Heisenberg network of six spins with a staggered mode

With Pauli matrices X, Y, Z, and no cut-off on the quanta, whose energy is the unit,
H = h + a†a + gV(a + a†), g = 0.3,
h = X₁X₂ + Y₁Y₂ + Z₁Z₂ + X₁X₅ + Y₁Y₅ + Z₁Z₅ + X₂X₃ + Y₂Y₃ + Z₂Z₃ + X₂X₅ + Y₂Y₅ + Z₂Z₅ + X₂X₆ + Y₂Y₆ + Z₂Z₆ + X₃X₄ + Y₃Y₄ + Z₃Z₄ + X₃X₆ + Y₃Y₆ + Z₃Z₆ + X₄X₅ + Y₄Y₅ + Z₄Z₅ + X₄X₆ + Y₄Y₆ + Z₄Z₆,
V = Z₁ − Z₂ + Z₃ + Z₄ − Z₅ + Z₆.
Enclose the lowest energy E.

Bounds are rounded outwards (lower ones down, upper ones up). Gaps come from the printed numbers.

h has the lowest level −10.403. With |A|² = A†A, dropping |a + gV|² leaves h − 0.09V² ≥ −11.045, where
V² = 6 − 2(Z₁Z₂ − Z₁Z₃ − Z₁Z₄ + Z₁Z₅ − Z₁Z₆ + Z₂Z₃ + Z₂Z₄ − Z₂Z₅ + Z₂Z₆ − Z₃Z₄ + Z₃Z₅ − Z₃Z₆ + Z₄Z₅ − Z₄Z₆ + Z₅Z₆).
The bound ignores the commutators
C = [h, V] = 4i(X₁Y₂ − Y₁X₂ + X₁Y₅ − Y₁X₅ − X₂Y₃ + Y₂X₃ − X₂Y₆ + Y₂X₆ + X₄Y₅ − Y₄X₅),
D = [V, C] = −16(X₁X₂ + Y₁Y₂ + X₁X₅ + Y₁Y₅ + X₂X₃ + Y₂Y₃ + X₂X₆ + Y₂Y₆ + X₄X₅ + Y₄Y₅),
C†C = 160 − 32(Z₁Z₂ − X₁X₃ − Y₁Y₃ − X₁X₄ − Y₁Y₄ + Z₁Z₅ − X₁X₆ − Y₁Y₆ + Z₂Z₃ − X₂X₅ − Y₂Y₅ + Z₂Z₆ − X₃X₆ − Y₃Y₆ + Z₄Z₅) − 32(X₁X₂Y₃Y₅ − X₁Y₂X₃Y₅ − Y₁X₂Y₃X₅ + Y₁Y₂X₃X₅ − X₁Y₂X₄Y₅ + X₁Y₂Y₄X₅ + Y₁X₂X₄Y₅ − Y₁X₂Y₄X₅ + X₁X₂Y₅Y₆ − X₁Y₂Y₅X₆ − Y₁X₂X₅Y₆ + Y₁Y₂X₅X₆ + X₂Y₃X₄Y₅ − X₂Y₃Y₄X₅ − Y₂X₃X₄Y₅ + Y₂X₃Y₄X₅ + X₂X₄Y₅Y₆ − X₂Y₄X₅Y₆ − Y₂X₄Y₅X₆ + Y₂Y₄X₅X₆).

Eigenstates have ⟨[H, Va]⟩ = ⟨(C − V)a − gV²⟩ = 0. Adding cg times this and its adjoint turns the square into |a + g(1 − c)V − gcC|², and leaves h − g²[(1 + c²)V² − c(1 − c)D + c²C†C]. Its lowest level, a lower bound on E for any c, is at least −10.866 at c = 0.03, −10.779 at 0.05, −10.673 at 0.1, −10.731 at 0.15 and −10.964 at 0.2 (near the best of eleven values tried, 30 ms in all). For c = 0.1 the operator is
h − 0.0909V² + 0.0081D − 0.0009C†C.

The adiabatic bound works with the coordinate q = (a + a†)/2 instead. The zero-point energy of an oscillator of frequency κ gives a†a ≥ (1 − κ²)q² − (1 − κ)/2, and what is left can be minimized at each q. The lowest level of h + 0.6qV is concave in q, so it lies above its chords, and its slope is at most 3.6 in size. At q = 0, ±0.4, …, ±2.4 it is at least −10.404, −10.503, −10.778, −11.193, −11.716, −12.325, −13.131. With κ = 0.65 the worst piece is −10.228 − 0.6875q + 0.5775q² − 0.175, at q ≈ 0.595, so E ≥ −10.608. A finer and wider grid gives −10.589 at κ = 0.65, and a coherent state at q = 0 gives E ≤ −10.403.

Ritz gives −10.514 with 1 quantum, −10.5322 with 2 and −10.536127 with 4. From below, E ≥ x if every 64×64 pivot Fₙ = h + n − x − (n + 1)g²VFₙ₊₁⁻¹V is positive, where a completed square shows Fₙ ≥ n/2 for large n. With that and Ritz at 24 quanta, E is in [−10.5362079, −10.5362078] (0.1 s). Relative to the shift from h's level (≈ 0.133) the gaps are 383% (square), 103% (commutator) and 40% (adiabatic).

uncertified means | h | V² | D | C†C
lowest level at c = 0 | −10.34 | 7.82 | 76.80 | 262.66
at c = 0.1 | −10.36 | 7.53 | 75.64 | 267.44
Ritz state, with ⟨a†a⟩ ≈ 0.065 | −10.28 | 7.04 | 73.98 | 280.81

As g varies, with the lower bounds on the left:
g | square | commutator (c) | adiabatic (κ) | E | coherent state
0.075 | −10.440 | −10.418 (0.1) | −10.414 (0.98) | [−10.411, −10.410] | −10.403
0.15 | −10.552 | −10.464 (0.1) | −10.445 (0.92) | [−10.433, −10.432] | −10.403
0.225 | −10.749 | −10.545 (0.1) | −10.501 (0.82) | [−10.473, −10.472] | −10.403
0.3 | −11.045 | −10.673 (0.1) | −10.589 (0.65) | [−10.537, −10.536] | −10.403
0.45 | −12.022 | −11.164 (0.1) | −11.115 (0.05) | [−10.836, −10.835] | −10.628
0.6 | −15.747 | −15.258 (0.05) | −15.623 (0) | [−15.151, −15.150] | −15.116